Quantum bond vibrations in an acyclic C₁₁H₁₃⁻ skeleton

In a Su–Schrieffer–Heeger model without Coulomb terms, 12 π electrons in all, each of spin ½, move on 11 carbon atoms, bonded along 1–2–3–4–5–6–7–8, 3–11, 5–10, 6–9. The one-electron matrix h has −t on each of the 10 bonds, and each t is the coordinate of its own untruncated oscillator, with the potential (t − 1)²/κ and the quantum ω. In units of an unstrained bond's hopping, κ = 0.6 and ω = 0.1. Enclose the ground energy E, counted from the free oscillators' zero-point energy.

Bounds are rounded outwards (lower ones down, upper ones up), and both terms of a bond's energy are rounded so as to lower it. The tables' gaps come from the printed numbers.

At t = 1, det(x + h) = x(x¹⁰ − 10x⁸ + 33x⁶ − 42x⁴ + 20x² − 3). The occupied Hückel levels are −2.160, −1.779, −1.169, −0.718, −0.537, 0, which before rounding give −12.725. A Lewis structure that doubles 1–2, 3–11, 5–10, 6–9, 7–8, at t = 1.6, gives E ≤ −5·2.6 = −13.

At any geometry the electrons' energy is at least −tr|X| + μ, with X = h − μ, and tr|X| ≤ tr(A + XA⁻¹X)/2 for every matrix A > 0. That is quadratic in the t's, so H lies above a set of softened harmonic oscillators. For μ = 0 and a diagonal A, each atom adds −A/2. A bond gains −ct², with c the mean of 1/A on its two atoms, and its ground energy is −c/(1 − κc) + (ω/2)(√(1 − κc) − 1).
A = 2, as in McClelland's bound, gives E ≥ −11·1 − 10(0.7143 + 0.0082) = −18.225. Better, take A = 1.5 on the five atoms with one bond, 2 on the three atoms with two bonds and 2.4 on the three atoms with three bonds:
two bonds of type 1–2: c = 7/12, 1 − κc = 13/20, energy −0.8975 − 0.0097
three bonds of type 1–3: c = 13/24, 1 − κc = 27/40, energy −0.8025 − 0.009
four bonds of type 2–3: c = 11/24, 1 − κc = 29/40, energy −0.6322 − 0.0075
one bond of type 3–3: c = 5/12, 1 − κc = 3/4, energy −0.5556 − 0.0067
So E ≥ −(5·1.5 + 3·2 + 3·2.4)/2 − 2·0.9072 − 3·0.8115 − 4·0.6397 − 1·0.5623 = −17.72.

From above, relaxing the bonds to t = 1 + κp, with p the bond order, moves the levels to −2.87, −2.42, −1.72, −1.17, −0.92, 0, at an elastic cost of 2.763. From the unrounded levels, that determinant gives E ≤ −15.445, and mixing in states with one phonon and one electron–hole pair gives E ≤ −15.471 (30 ms). The unrounded levels' HOMO–LUMO gap goes from 0.537 to 0.922. The tables give upper minus lower bound relative to the upper bound's gain over Hückel, here 2.746. The choice A = |X|, with μ at the Fermi level, makes the inequality exact at one geometry. At the relaxed one its diagonal is 1.48, 1.87, 2.20, 1.59, 2.19, 2.14, 1.88, 1.46, 1.35, 1.26, 1.25. The first two rows are worked above, and each later bound is a separate certificate with a full matrix A.
A | E ≥ | gap
a number | −18.225 | 100%
by number of bonds | −17.72 | 82%
|X| with every t ≈ 1.38 | −16.125 | 24%
|X| at the relaxed geometry | −15.591 | 4.4%
optimized (40 ms) | −15.588 | 4.3%

At the relaxed geometry the comparison potential touches the true one and is convex, so for classical nuclei that geometry is the global minimum (to 10⁻⁶ in energy). The optimized A leaves frequencies of 0.54, 0.57, 0.64, 0.70, 0.71, 0.76, 0.78, 0.83, 0.85, 0.86 times ω. Against the determinant it loses 0.143, 2.2% of that in the potential's minimum and 97.8% in zero-point energy, while the phonon admixture gains 0.026. Uncertified:
bonds | Hückel p | relaxed t | mean t in the lower bound
1–2 | 0.92 | 1.57 | 1.56
2–3 | 0.40 | 1.20 | 1.20
3–4 | 0.54 | 1.32 | 1.32
3–11 | 0.72 | 1.46 | 1.45
4–5 | 0.55 | 1.32 | 1.32
5–6 | 0.36 | 1.19 | 1.19
5–10 | 0.73 | 1.46 | 1.45
6–7 | 0.41 | 1.21 | 1.21
6–9 | 0.83 | 1.53 | 1.52
7–8 | 0.91 | 1.56 | 1.55

one change | range of relaxed t | E ≥, relaxed A | E ≥, optimized A | E ≤ | gap
ω = 0.03 | as above | −15.490 | −15.489 | −15.453 | 1.3%
ω = 0.3 | as above | −15.882 | −15.855 | −15.516 | 12%
ω = 0.5 | as above | −16.173 | −16.107 | −15.555 | 20%
ω = 1 | as above | −16.900 | −16.693 | −15.633 | 36%
κ = 0.1 | 1.04 to 1.09 | −13.202 | −13.202 | −13.177 | 5.5%
κ = 0.2 | 1.07 to 1.19 | −13.679 | −13.678 | −13.632 | 5.1%
κ = 0.3 | 1.10 to 1.28 | −14.156 | −14.154 | −14.089 | 4.8%
κ = 1.2 | 1.32 to 2.15 | unstable | −18.482 | −18.279 | 3.7%
κ = 1.5 | 1.38 to 2.45 | unstable | −19.949 | −19.701 | 3.6%